Delsarte–Yudin and Cohn–Woo three-point bounds for 32 axes on ℝP³ with the Gaussian core exp(−6r²)

N = 32 undirected axes in ℝ⁴ act as classical particles. Two at an angle θ have the distance r = sin θ. (As unit quaternions they are orientations of a rigid body, and θ is half the rotation angle.) The energy E sums exp(−6r²) over all 496 pairs, and E₀ is its minimum.

Bounds are rounded outwards (lower ones down, upper ones up). The percentages that pairs and triples leave or close come from the printed bounds.

With t = cos²θ, a pair has f(t) = exp(6t − 6). The zonal polynomials of ℝP³ are P₁ = (4t − 1)/3, P₂ = (16t² − 12t + 1)/5, P₃ = (64t³ − 80t² + 24t − 1)/7, P₄ = (256t⁴ − 448t³ + 240t² − 40t + 1)/9, … By the addition theorem, each structure factor S_k = 1 + (1/16) Σ_pairs P_k(t) is a sum of squares. For h = Σ c_k P_k,
E = 512 c₀ − 16 h(1) + Σ_pairs (f − h) + 16 Σ_(k≥1) c_k S_k,
so E₀ ≥ 512 c₀ − 16 h(1) if h ≤ f and c₁, c₂, … ≥ 0.

Where should h touch f? The uniform moments are ⟨t^j⟩ = 1/4, 1/8, 5/64, 7/128, … If S₁ to S_m vanished, a particle's 31 partners would have Σ t^j = 32⟨t^j⟩ − 1 = 7, 3, 3/2, 3/4, … up to j = m. Rule m, the Gauss or Radau quadrature for these sums, puts w partners at each root t of a polynomial. As f's derivatives are nonnegative, its Hermite interpolant there is an h ≤ f. Each has c_k ≥ 0, and proves E₀ ≥ 16 Σ w f. The last column is the rule's own 1 + Σ w P_(m+1)(t), which no real configuration can make negative. All entries are calculated from the unrounded t and w.
m | polynomial | t (w) | f(t) | lower bound | S_(m+1)
1 | 31t − 7 | 7/31 (31) | 0.009608 | 4.76 | −4.5
2 | t(7t − 3) | 0 (14.67), 3/7 (16.33) | 0.002479, 0.03243 | 9.05 | −2.0
3 | 88t² − 51t + 3 | 0.066 (19.94), 0.513 (11.06) | 0.003693, 0.05386 | 10.709 | 0.48
At m = 4, the rule has a root outside (0, 1). Rule 3 has S₅ = 4.0, S₆ = −1.2, S₇ = 1.1, S₈ = 1.2, S₉ = 1.5. Imposing S_k ≥ 0 up to k = 16 gives 10.801.

For an explicit h of degree 3, round the nodes to 0.05, 0.05, 0.5, 0.5 (doubled where h is tangent). Calculated unrounded and shown to 6 decimals, f's divided differences are
order 0: 0.003346, 0.003346, 0.049787, 0.049787
order 1: 0.020076, 0.103202, 0.298722
order 2: 0.184726, 0.434489
order 3: 0.555029
h = 0.003346 + 0.020076(t − 0.05) + 0.184726(t − 0.05)² + 0.555029(t − 0.05)²(t − 0.5)
= 0.00211 + 0.030742t − 0.148291t² + 0.555029t³
= 0.034621 + 0.173796 P₁ + 0.170467 P₂ + 0.060706 P₃.
Here f − h = (t − 0.05)²(t − 0.5)² f⁽⁴⁾(ξ)/24 ≥ 0, h(1) = 0.43959 and E₀ ≥ 10.69.

Could real particles follow rule 3? Call its shells A, B. The polynomials ℓ_a = Σ ℓ_ak P_k that are 1 on shell a and 0 on the others are 0.589 − 1.6791 P₁, 0.411 + 1.6791 P₁. Sums of their products would be uniform averages, so a pair in shell c, at t, would carry 32 Σ ℓ_ak ℓ_bk P_k(t)/n_k − ℓ_a(1)δ_bc − ℓ_b(1)δ_ac triangles with the other sides a and b, where n_k = 1, 9 counts harmonics. The table uses the unrounded t and ℓ.
ab on c | Gram determinant (best signs) | count
AA on A | 0.835 | 10.83
AB on A | 0.449 | 8.11
BB on A | 0.172 | 2.951
AA on B | 0.449 | 14.62
AB on B | 0.172 | 5.32
BB on B | 0.196 | 4.741
The counts aren't all integers.

For three distinct particles x, y, z let u = x·y, v = x·z, p = y·z − uv and q = (1 − u²)(1 − v²). The zonal polynomials of the azimuths about x become Q₀ = 1, Q₁ = p, Q₂ = (3p² − q)/2, Q₃ = (5p³ − 3pq)/2, Q₄ = (35p⁴ − 30p²q + 3q²)/8, Q₅ = (63p⁵ − 70p³q + 15pq²)/8, … Averaged over triples, for i, j of the parity of k, M_k[i, j] = 30⟨u^i v^j Q_k⟩ + ⟨u^(i+j) (1 − u²)^k⟩ is positive semidefinite, by the same addition theorem, and the Gram determinant requires q ≥ p². A semidefinite program adds this up to total degree D, and interval arithmetic verifies its bound.
D | moments | nearest shells t (w) with w > 0.06, uncertified | lower bound | seconds
12 | 33 | 0.02 (7.5), 0.11 (13), 0.52 (10.4) | no gain | 0.7
16 | 63 | 0.01 (4.8), 0.08 (13), 0.16 (2.8), 0.52 (10.4) | 10.807 | 2.1
20 | 107 | 0.002 (2.9), 0.05 (10.1), 0.14 (7.5), 0.4 (1), 0.53 (9.5) | 10.852 | 6.4
24 | 168 | 0.02 (8), 0.11 (11.8), 0.26 (1.1), 0.52 (10.1) | 10.869 | 42
At D = 24 the partners aren't all resolved into sharp shells. Each t is a group's mean, and the rms spread about the means is 0.02.

The best of 1000 numerical descents has, numerically, the same distances around every particle. Its pairs lie at t = 0 (×32), 0.015 (×64), 0.050 (×32), 0.087 (×128), 0.152 (×64), 0.304 (×16), 1/2 (×64), 0.507 (×64), 0.602 (×32), where f = 0.002479, 0.002711, 0.003351, 0.004176, 0.006179, 0.01540, 0.04979, 0.05185, 0.09181 (at the unrounded t). Its verified energy gives 10.869 ≤ E₀ ≤ 10.979. Pairs alone leave 1.6% of the upper bound. Triples close 0% of that at D = 12, 3.4% at D = 16, 28.7% at D = 20 and 38.2% at D = 24, leaving 1.0%.

At D = 20 the gain over pairs (uncertified) falls to 83% without M₀, 25% without M₁, 23% without M₂, 5% without M₃, 56% without M₄ and 52% without M₅. It stays above 95% without q ≥ p². These tests don't cover the other constraints. At D = 24, S₁ to S₇ are 0.00096, 0.0026, 0.0024, 0.82, 2.9, 0.15, 0.12 in the relaxed optimum and 0, 0.012, 0, 0.94, 2.7, 0.24, 0.26 in the trial. On the trial, the certificate's slack comes from M₄ (26%), M₃ (21%), penalized triangles (17%), M₆ (12%), M₅ (9%), M₂ (9%) and smaller terms (6%).